Two-electron density-matrix bounds for the chlorite ion (ClO₂⁻), (20e, 12o)

The model geometry is C2v, with these bond lengths in Å: each Cl–O 1.60. Angle: O1–Cl–O2 118°. H is the Coulomb Hamiltonian of 20 electrons in the 12 natural orbitals of a ¹A₁ CASSCF/cc-pVTZ solution, with 7 inner orbitals (4 a₁, 1 b₁, 2 b₂) kept full. This finite model is defined by its integrals in double precision, and its lower bounds say nothing about the continuum.

Orbitals (C2v labels; main atomic weights):
1 (b₁): π(Cl–O); Cl 3p 51%, O 2p 49%
2 (a₂): nonbonding π; O 2p 98%
3 (a₁): mainly s; O 2s 60%, Cl 3s 40%
4 (b₂): mainly s; O 2s 92%
5 (b₁): π*(Cl–O); O 2p 50%, Cl 3p 49%
6 (a₁): σ*(Cl–O); Cl 3s 38%, O 2s 31%, Cl 3p 18%
7 (a₁): in-plane π(Cl–O); O 2p 67%, Cl 3p 15%
8 (b₂): in-plane π(Cl–O); O 2p 75%, Cl 3p 23%
9 (a₁): mixed; O 2p 60%, Cl 3p 36%
10 (b₂): σ(Cl–O); O 2p 79%, Cl 3p 17%
11 (a₁): σ*(Cl–O); O 2p 53%, Cl 3p 29%
12 (b₂): σ*(Cl–O); Cl 3p 49%, O 2p 40%

The determinant Φ with occupations |222222222200⟩ lies at −609.1022 hartree. E is H's lowest singlet eigenvalue, in millihartree (mEh) from there, and −E will be called the correlation energy. How closely does each positivity condition bound E, and what does it forbid?

Energy bounds are rounded outwards (lower ones down, upper ones up). The gaps and percentages that follow come from the printed numbers, and are rounded down where marked ≥.

⟨H⟩ is linear in the one- and two-electron density matrices (the moments), so its minimum under conditions that every state obeys is a lower bound, here certified in interval arithmetic. The minimizing moments are called the optimum. With annihilators a, occupations n = a†a and their total N, ⟨B†B⟩ ≥ 0 for any linear combination B of monomials aa (D), a†a† (Q) or a†a (G). For aaa (T1) or a†aa (T2), the three-electron terms cancel in ⟨B†B + BB†⟩ ≥ 0. The moments are spin-invariant, and obey the sum rules ⟨X(N − 20)⟩ = ⟨XS_z⟩ = 0 for X = 1 or a†a. So the 20 electrons form 55 singlet and 135 triplet pairs, and the 4 holes 3 and 3. The 1,515 distinct moments fill blocks of these sizes.
operators | A₁ | A₂ | B₁ | B₂
D, Q, spin 0 | 29 | 13 | 14 | 22
D, Q, spin 1 | 17 | 13 | 14 | 22
G, spin 0 | 46 | 26 | 28 | 44
G, spin 1 | 46 | 26 | 28 | 44
T1, spin 1/2 | 161 | 125 | 126 | 160
T1, spin 3/2 | 53 | 57 | 52 | 58
T2, spin 1/2 | 488 | 376 | 380 | 484
T2, spin 3/2 | 214 | 182 | 178 | 218

H couples Φ by V = 171 mEh to a function with occupations |222222221111⟩ that lies Δ = 1197 above it, so those two alone reach about Δ/2 − √(V² + Δ²/4) = −24. Full CI (480 ¹A₁ functions) gives a state Ψ with the leading weights |222222222200⟩ 0.940, |222222221111⟩ 0.016, |222222222020⟩ 0.012, |222222122111⟩ 0.0046, |222222220202⟩ 0.0042, |222222211211⟩ 0.0039 and occupations 2.000, 1.999, 1.999, 1.999, 1.999, 1.998, 1.986, 1.986, 1.962, 1.947, 0.071, 0.053. Ψ proves E ≤ −84.700 and is numerically exact, so a lower bound's gap to that is its own slack. Among cheaper upper bounds, CISD (76 functions) gives −79.1 and CISDT (251 functions) gives −83.69.

In the ladder, Pauli caps each spin orbital at one electron. An eigenvalue is the least value of a condition's mean square over B with coefficients of norm 1, and the last column has those below −10⁻⁵ of the next two conditions, at each optimum.
conditions | E ≥ | gap | gap over −E | seconds | eigenvalues
D | −49957 | 49872.3 | 58881% | 1.3 | Q −8.9, G −89
D+Pauli | −32800 | 32715.3 | 38625% | 1.1 | Q −1.0, G −18
DQ | −299 | 214.3 | 253% | 1.4 | G −0.65, T1 −0.30
DG | −161.3 | 76.6 | 90% | 1.6 | Q −0.17, T1 −0.077
DQG | −88.72 | 4.02 | 4.7% | 2.2 | T1 −0.0020, T2 −0.0051
DQG+T1 | −88.52 | 3.82 | 4.5% | 4.9 | T2 −0.0031
DQG+T2 | −85.024 | 0.324 | 0.38% | 47 | –
DQG+T1+T2 | −85.024 | 0.324 | 0.38% | 51 | –

D alone lets orbital 4 [mainly s] hold 8.57 electrons, and Pauli closes 34% of the D gap.

The D+Pauli optimum violates Q, for example on orbitals 2 [nonbonding π] and 4 [mainly s]. For B = a†₂↑a†₄↓, B†B = (1−n₂↑)(1−n₄↓) = 1 − n₂↑ − n₄↓ + n₂↑n₄↓ has the rounded mean 0.000 in Ψ, but −1.000 in that optimum. In all, Q closes 99.3% of the D+Pauli gap. Imposing this inequality alone gains next to nothing. All of Q on these 2 orbitals gives E ≥ −32766, or 0.1% of the gain from Q.

The DQ optimum violates G, for example on orbitals 9 [mixed], 10 [σ(Cl–O)] and 11, 12 [σ*(Cl–O)]. Take B₁ = a†₁₂↓a₉↓, B₂ = a†₁₁↓a₁₀↓, B₃ = a†₁₀↑a₁₁↑ and B₄ = a†₉↑a₁₂↑.
rounded mean of | Ψ | DQ
B₁†B₁ = n₉↓(1−n₁₂↓) = n₉↓ − n₉↓n₁₂↓ | 0.969 | 0.788
B₂†B₂ = n₁₀↓(1−n₁₁↓) = n₁₀↓ − n₁₀↓n₁₁↓ | 0.961 | 0.782
B₃†B₃ = (1−n₁₀↑)n₁₁↑ = n₁₁↑ − n₁₀↑n₁₁↑ | 0.023 | 0.131
B₄†B₄ = (1−n₉↑)n₁₂↑ = n₁₂↑ − n₉↑n₁₂↑ | 0.014 | 0.118
B₁†B₂ = a†₉↓a₁₂↓a†₁₁↓a₁₀↓ = −a†₉↓a†₁₁↓a₁₂↓a₁₀↓ | −0.013 | 0.000
B₁†B₃ = a†₉↓a₁₂↓a†₁₀↑a₁₁↑ = −a†₉↓a†₁₀↑a₁₂↓a₁₁↑ | 0.072 | 0.236
B₁†B₄ = a†₉↓a₁₂↓a†₉↑a₁₂↑ = a†₉↑a†₉↓a₁₂↓a₁₂↑ | −0.064 | −0.217
B₂†B₃ = a†₁₀↓a₁₁↓a†₁₀↑a₁₁↑ = a†₁₀↑a†₁₀↓a₁₁↓a₁₁↑ | −0.108 | −0.248
B₂†B₄ = a†₁₀↓a₁₁↓a†₉↑a₁₂↑ = −a†₉↑a†₁₀↓a₁₂↑a₁₁↓ | 0.072 | 0.236
B₃†B₄ = a†₁₁↑a₁₀↑a†₉↑a₁₂↑ = −a†₉↑a†₁₁↑a₁₂↑a₁₀↑ | −0.013 | 0.000
For B = B₁ − B₂ − 2B₃ + 2B₄, the last column gives ⟨B†B⟩ = 0.788 + 0.782 + 4×0.131 + 4×0.118 − 2×0.000 − 4×0.236 − 4×0.217 − 4×0.248 − 4×0.236 − 8×0.000 = −1.182, against 0.944 in Ψ. In all, G closes 98% of the DQ gap. Imposing this 4×4 block alone gives E ≥ −278.8, or 9.6% of the gain from G. All of G on these 4 orbitals gives E ≥ −211.1, or 42% of that gain.

The DG optimum violates Q, for example on orbitals 2 [nonbonding π] and 5 [π*(Cl–O)]. Take B₁ = a†₅↑a†₅↓ and B₂ = a†₂↑a†₂↓.
rounded mean of | Ψ | DG
B₁†B₁ = (1−n₅↑)(1−n₅↓) = 1 − n₅↑ − n₅↓ + n₅↑n₅↓ | 0.001 | 0.049
B₂†B₂ = (1−n₂↑)(1−n₂↓) = 1 − n₂↑ − n₂↓ + n₂↑n₂↓ | 0.000 | 0.019
B₁†B₂ = a₅↓a₅↑a†₂↑a†₂↓ = a†₂↑a†₂↓a₅↓a₅↑ | 0.000 | −0.070
In the last column the cross term's size exceeds the Cauchy–Schwarz limit √(0.049×0.019) = 0.031. For B = B₁ + B₂, ⟨B†B⟩ = 0.049 + 0.019 − 2×0.070 = −0.072, against 0.001 in Ψ. In all, Q closes 95% of the DG gap. Imposing this 2×2 block alone gives E ≥ −160.2, or 1.5% of the gain from Q. All of Q on these 2 orbitals gives E ≥ −158.0, or 4.5% of that gain.

T1 closes 5.0% of the DQG gap. Its eigenvalue −0.0020 at that optimum belongs to B = 0.51 a₁₂↑a₁₁↓a₁₀↑ − 0.50 a₁₂↓a₁₁↑a₁₀↑ + 0.38 a₁₂↓a₁₂↑a₉↑ + 0.37 a₁₁↓a₁₁↑a₉↑ + 0.24 a₁₁↑a₁₀↓a₁₀↑ + …

The DQG optimum violates T2, for example on orbitals 5 [π*(Cl–O)] and 12 [σ*(Cl–O)]. For B = a†₅↓a₁₂↑a₅↑ (braces are anticommutators), {B†, B} = n₅↑(1−n₅↓)n₁₂↑ + (1−n₅↑)n₅↓(1−n₁₂↑) = n₅↓ − n₅↑n₅↓ + n₅↑n₁₂↑ − n₅↓n₁₂↑ has the mean 0.00009 in Ψ, but −0.00003 in that optimum. In all, T2 closes 92% of the DQG gap. Imposing this inequality alone gains next to nothing. All of T2 on these 2 orbitals gains next to nothing.

The DQG+T1 optimum violates T2, for example on orbitals 2 [nonbonding π] and 5 [π*(Cl–O)]. For B = a†₅↓a₅↑a₂↑, {B†, B} = n₂↑n₅↑(1−n₅↓) + (1−n₂↑)(1−n₅↑)n₅↓ = n₅↓ + n₂↑n₅↑ − n₂↑n₅↓ − n₅↑n₅↓ has the mean 0.000017 in Ψ, but −0.000018 in that optimum. In all, T2 closes 92% of the DQG+T1 gap. Imposing this inequality alone gains next to nothing. All of T2 on these 2 orbitals gains next to nothing.

The optima's moments, here and above, are uncertified. In this selection, n with no arrow counts both spins, and S is an orbital's spin.
rounded mean of | Ψ | DQG+T1+T2 | DQG+T1 | DQG | DQ
n₁ | 2.000 | 2.000 | 2.000 | 2.000 | 2.000
n₂, n₃ | 1.999 | 1.999 | 1.999 | 1.999 | 2.000
n₄ | 1.999 | 1.999 | 1.999 | 1.999 | 1.999
n₅ | 1.999 | 1.999 | 1.998 | 1.998 | 1.999
n₆ | 1.998 | 1.998 | 1.998 | 1.998 | 1.995
n₇ | 1.986 | 1.986 | 1.984 | 1.984 | 1.810
n₈ | 1.986 | 1.986 | 1.984 | 1.983 | 1.841
n₉ | 1.962 | 1.962 | 1.959 | 1.959 | 1.761
n₁₀ | 1.947 | 1.947 | 1.943 | 1.943 | 1.738
n₁₁ | 0.071 | 0.071 | 0.078 | 0.079 | 0.436
n₁₂ | 0.053 | 0.054 | 0.059 | 0.059 | 0.422
a†₁₁↑a†₁₁↓a₁₀↓a₁₀↑ | −0.108 | −0.107 | −0.111 | −0.112 | −0.248
a†₁₂↑a†₁₂↓a₉↓a₉↑ | −0.064 | −0.064 | −0.063 | −0.065 | −0.217
a†₁₂↑a†₁₂↓a₈↓a₈↑ | −0.043 | −0.044 | −0.051 | −0.052 | −0.004
S₁₀·S₁₁ | −0.012 | −0.012 | −0.013 | −0.013 | −0.027
S₉·S₁₂ | −0.010 | −0.010 | −0.011 | −0.011 | −0.019

So −85.024 ≤ E ≤ −84.700. CISD provably holds at least 79.1/88.72 ≥ 89.1% of the correlation energy by DQG, and 79.1/85.024 ≥ 93.0% by DQG+T1+T2.